7 to 38 fermions held together by anharmonic springs

N identical fermions move in the three-dimensional continuum at zero total momentum, with H = Σpᵢ²/2m + Σv(rᵢⱼ) over all pairs and v(r) = r² + r⁴. Units are ħ = m = 1. They have three spin states. Bound the bottom E of the spectrum when these hold 3 + 2 + 2, 4 + 4 + 4, 9 + 9 + 8 or 13 + 13 + 12 particles.

Bounds are rounded outwards (lower ones down, upper ones up), with each boson energy in the summary rounded up. Gaps come from the printed numbers.

Pairs. At zero total momentum H is the sum over pairs of ap² + v with a = 2/N (Hall–Post), so an even pair is above that operator's lowest even level, and an odd pair above its lowest odd one. Even pairs outnumber odd ones by at most Σ(column − row) over the Young diagram whose columns are the spin populations.
Stars. H is also half the sum, over each choice of a central particle, of the others moving independently around it in ap² + v with a = 1/(N − 1) (Lévy-Leblond). They must fill its levels by Pauli's rule. Let Fₙ be the sum of the lowest n states; labels such as 1p count the levels within a partial wave. A spin state with n particles then contributes [(N − n)Fₙ + nFₙ₋₁]/2.
Upper bounds come from determinants of oscillator orbitals, the lowest being exp(−r²/2s), filled in the order x, y, z, xx, xy, xz, yy, …. With Q quanta, their internal kinetic energy is (Q + (3/2)(N − 1))/2s, and their potential energy is a sum of Talmi integrals Iₖ, the means of v in the densities r²ᵏ exp(−r²/2s). As v is convex in r², any tangent α + λr² lies below it, and that solvable problem bounds E from the same side (envelope theory).

N = 3 + 2 + 2. At a = 2/7 the even and odd levels are at least 2.191 and 3.902. The diagram gives 1, so at least 10 of the 21 pairs are odd, and E ≥ 11 × 2.191 + 10 × 3.902 ≥ 63.12. At a = 1/6 the lowest states are at or above 1.597 (1s) and 2.828 (1p ×3), so E ≥ 2 F₃ + 6.5 F₂ + 2 F₁ = 2 × 7.253 + 6.5 × 4.425 + 2 × 1.597 ≥ 46.46. The determinant has Q = 4 and ⟨H⟩ = 6.5/s + (39/4)I₀ + (17/2)I₁ + (11/4)I₂. At s = 0.153, I₀, I₁, … ≈ 0.8101350, 1.584315, 2.545767, so ⟨H⟩ ≈ 42.4837 + 28.3664 and E ≤ 70.86. The tangent at r = 0.859 has α ≈ −0.5445 and λ ≈ 2.476, so E ≥ 21α + 13√(14λ) ≥ 65.10.

N = 4 + 4 + 4. At a = 1/6 the even and odd levels are at least 1.597 and 2.828. The diagram gives −6, so at least 36 of the 66 pairs are odd, and E ≥ 30 × 1.597 + 36 × 2.828 ≥ 149.7. At a = 1/11 the lowest states are at or above 1.126 (1s) and 1.979 (1p ×3), so E ≥ 12 F₄ + 6 F₃ = 12 × 7.063 + 6 × 5.084 ≥ 115.2. The determinant has Q = 9 and ⟨H⟩ = 12.75/s + (93/4)I₀ + (63/2)I₁ + (45/4)I₂. At s = 0.123, I₀, I₁, … ≈ 0.5959, 1.145, 1.814, so ⟨H⟩ ≈ 103.7 + 70.3 and E ≤ 174.0. The tangent at r = 0.793 has α ≈ −0.3955 and λ ≈ 2.258, so E ≥ 66α + 25.5√(24λ) ≥ 161.6.

N = 9 + 9 + 8. At a = 1/13 the even and odd levels are at least 1.023 and 1.796. The diagram gives −75, so at least 200 of the 325 pairs are odd, and E ≥ 125 × 1.023 + 200 × 1.796 ≥ 487.0. At a = 1/25 the lowest states are at or above 0.707 (1s), 1.233 (1p ×3) and 1.792 (1d ×5), so E ≥ 17 F₉ + 18 F₈ + 4 F₇ = 17 × 13.366 + 18 × 11.574 + 4 × 9.782 ≥ 474.6. The determinant has Q = 37 and ⟨H⟩ = 37.25/s + (145/2)I₀ + (297/2)I₁ + 8I₂ + (135/2)I₃ + (57/2)I₄. At s = 0.0865, I₀, I₁, … ≈ 0.37173, 0.69438, 1.0769, 1.5192, 2.0215, so ⟨H⟩ ≈ 430.64 + 298.84 and E ≤ 729.5. The tangent at r = 0.752 has α ≈ −0.3198 and λ ≈ 2.131, so E ≥ 325α + 74.5√(52λ) ≥ 680.3.

N = 13 + 13 + 12. At a = 1/19 the even and odd levels are at least 0.825 and 1.442. The diagram gives −185, so at least 444 of the 703 pairs are odd, and E ≥ 259 × 0.825 + 444 × 1.442 ≥ 853. At a = 1/37 the lowest states are at or above 0.569 (1s), 0.987 (1p ×3), 1.430 (1d ×5), 1.473 (2s) and 1.896 (1f ×7), so E ≥ 25 F₁₃ + 26 F₁₂ + 6 F₁₁ = 25 × 17.841 + 26 × 15.945 + 6 × 14.049 ≥ 944. The determinant has Q = 69 and ⟨H⟩ = 62.25/s + ⟨V⟩. At s = 0.0726, ⟨H⟩ ≈ 857.4 + 600.8 and E ≤ 1459. The tangent at r = 0.732 has α ≈ −0.2871 and λ ≈ 2.072, so E ≥ 703α + 124.5√(76λ) ≥ 1360.

Summary. The first bound puts every pair in the even level. The gap is between the best lower bound and the upper one, relative to the trial state's kinetic energy.
N | no Pauli rule | parity | stars | envelope | upper bound | gap
3 + 2 + 2 | 46.01 | 63.12 | 46.46 | 65.10 | 70.86 | 14% (envelope)
4 + 4 + 4 | 105.4 | 149.7 | 115.2 | 161.6 | 174.0 | 12% (envelope)
9 + 9 + 8 | 332.4 | 487.0 | 474.6 | 680.3 | 729.5 | 11% (envelope)
13 + 13 + 12 | 579 | 853 | 944 | 1360 | 1459 | 12% (envelope)
Subtracting the energy of a Gaussian state of as many bosons proves that antisymmetry costs at least 65.10 − 46.25 = 18.85 for N = 7, 161.6 − 105.9 = 55.7 for N = 12, 680.3 − 333.7 = 346.6 for N = 26 and 1360 − 582 = 778 for N = 38.